Saturation field of competing exchange on a six-coordinated tetragonal net, J = (1, −3)

Spins 1/2 sit on an infinite six-coordinated tetragonal net. Its 3D cell has two sites (A1, A2), and A1(1,0,0) is A1 shifted by (1,0,0) cells. Each cell's six bonds form two symmetry classes:
class 1, J₁ = 1: A1–A1(1,0,0), A2–A2(0,1,0) (making chains)
class 2, J₂ = −3: A1–A2, A1–A2(0,1,−1), A1–A2(2,1,0), A1–A2(1,−1,−1) (making separate nets)
H = Σ J Sᵢ·Sⱼ − h Σ Sᶻᵢ counts each bond once, with ħ = 1. Bound h*, the least h at which the fully polarized state is a ground state.

Bounds are rounded outwards (lower ones down, upper ones up), and a tiny safety margin can shift even round values. Gaps and percentages come from the printed bounds.

Let p₁, p₂ average the singlet projector Π = 1/4 − S·S by class, and n average ν = 1/2 − Sᶻ. A cell's energy exceeds the polarized state's by −2p₁ + 12p₂ + 2hn. Since 0 ≤ Πᵢⱼ ≤ νᵢ + νⱼ, and the antiferromagnetic couplings sum to 2 at A1, h* ≤ 2.

A magnon is one flipped spin in a Bloch wave.

Each of these optimized states lies below the polarized one for h under its entry, by interval arithmetic.
state | h* ≥
one magnon, with Bloch phases (79°, −148°, −146°) per cell | 1.314
20 unentangled spins, repeated by (3,−1,0) (1,2,1) (0,1,−1), with n = 0.05 | 1.209
A search for compact bound states of two, three or four magnons found none that beats one magnon.

Spread the coefficients of −2p₁ + 12p₂ + 2hn over a cluster to make an operator W, perhaps with added terms whose weights cancel over equivalent places. If W ≥ 0, then summing its symmetry copies shows that no state lies below the polarized one, so h* ≤ h. Here are six of 50 clusters tried with tuned weights, each the best trade-off of bound and simplicity in its size range, except IV, picked as a weaker contrast:
I, A1 with two of its six neighbours and two further sites: A1, A1(1,0,0), A1(−1,0,0), A2(1,0,0), A2(1,1,0)
II, a pentagon with two of its 20 neighbours: A1, A2, A2(0,1,0), A1(−2,0,0), A1(−1,0,0), A1(0,1,0), A1(−2,−1,0)
III, a pentagon with four of its 20 neighbours: A1, A2, A2(0,1,0), A1(−2,0,0), A1(−1,0,0), A1(0,1,0), A1(−2,−1,0), A2(0,−1,−1), A2(−1,1,−1)
IV, a hexagon with two of its 24 neighbours and one further site: A1, A2, A1(−2,−1,0), A1(−1,−1,0), A2(1,0,0), A1(1,0,0), A2(0,1,0), A2(1,−1,0), A1(0,0,1)
V, a hexagon with six of its 24 neighbours: A1, A2, A2(0,−1,0), A1(0,−1,0), A2(2,0,0), A2(2,1,0), A1(1,0,0), A1(−1,−1,0), A1(2,0,0), A1(−2,−1,0), A1(−1,0,0), A1(1,−1,0)
VI, a hexagon with eight of its 24 neighbours: A1, A2, A2(0,−1,0), A1(0,−1,0), A2(2,0,0), A2(2,1,0), A1(1,0,0), A1(−1,−1,0), A1(2,0,0), A1(−2,−1,0), A1(−1,0,0), A1(1,−1,0), A2(0,1,0), A2(2,−1,0)
The table has the best h at which a search by Newton's method certified each, to 0.001, with the number of free weights in brackets.
cluster | sites | equal weights | tuned weights | added pair terms | added three-site terms | gap relative to 1.314 | seconds
I | 5 | 2.136 | 1.527 (3) | 1.527 (5) | none free | 16% | 0.3
II | 7 | 2.964 | 1.527 (5) | 1.527 (9) | 1.527 (10) | 16% | 1
III | 9 | 2.027 | 1.527 (7) | 1.527 (19) | 1.527 (35) | 16% | 2
IV | 9 | 1.967 | 1.596 (7) | 1.527 (19) | 1.527 (35) | 16% | 2
V | 12 | 2.001 | 1.527 (10) | 1.527 (36) | not run | 16% | 11
VI | 14 | 1.937 | 1.527 (12) | 1.527 (54) | not run | 16% | 72

At h = 1.53, number the sites of I from 1 to 5 and share out these weights evenly:
Π, class 1, total −2: −1.333 over 1–2, 1–3; −0.667 over 4–5
Π, class 2, total 12: 12 over 2–4, 3–5
ν, total 3.06: 1.036 over 1; 1.012 over 2, 3; 1.012 over 4, 5
With 1 to 5 flipped spins, W's lowest levels are 0.0012, 0.16, 0.55, 1.2, 3.1. Interval Cholesky factorization proves W ≥ 0.0012 outside the polarized state, where it vanishes, so h* ≤ 1.53. The table's 1.527 comes from a separate certificate at that h, with the weights tuned to seven decimals.

The best upper bound is the table's entry for I with tuned weights, whose certificate isn't printed. So 1.314 ≤ h* ≤ 1.527. Cluster I closes 69% of the distance from 2 to 1.314. No state tried beats the single magnon's 1.314, but the bounds leave room for one.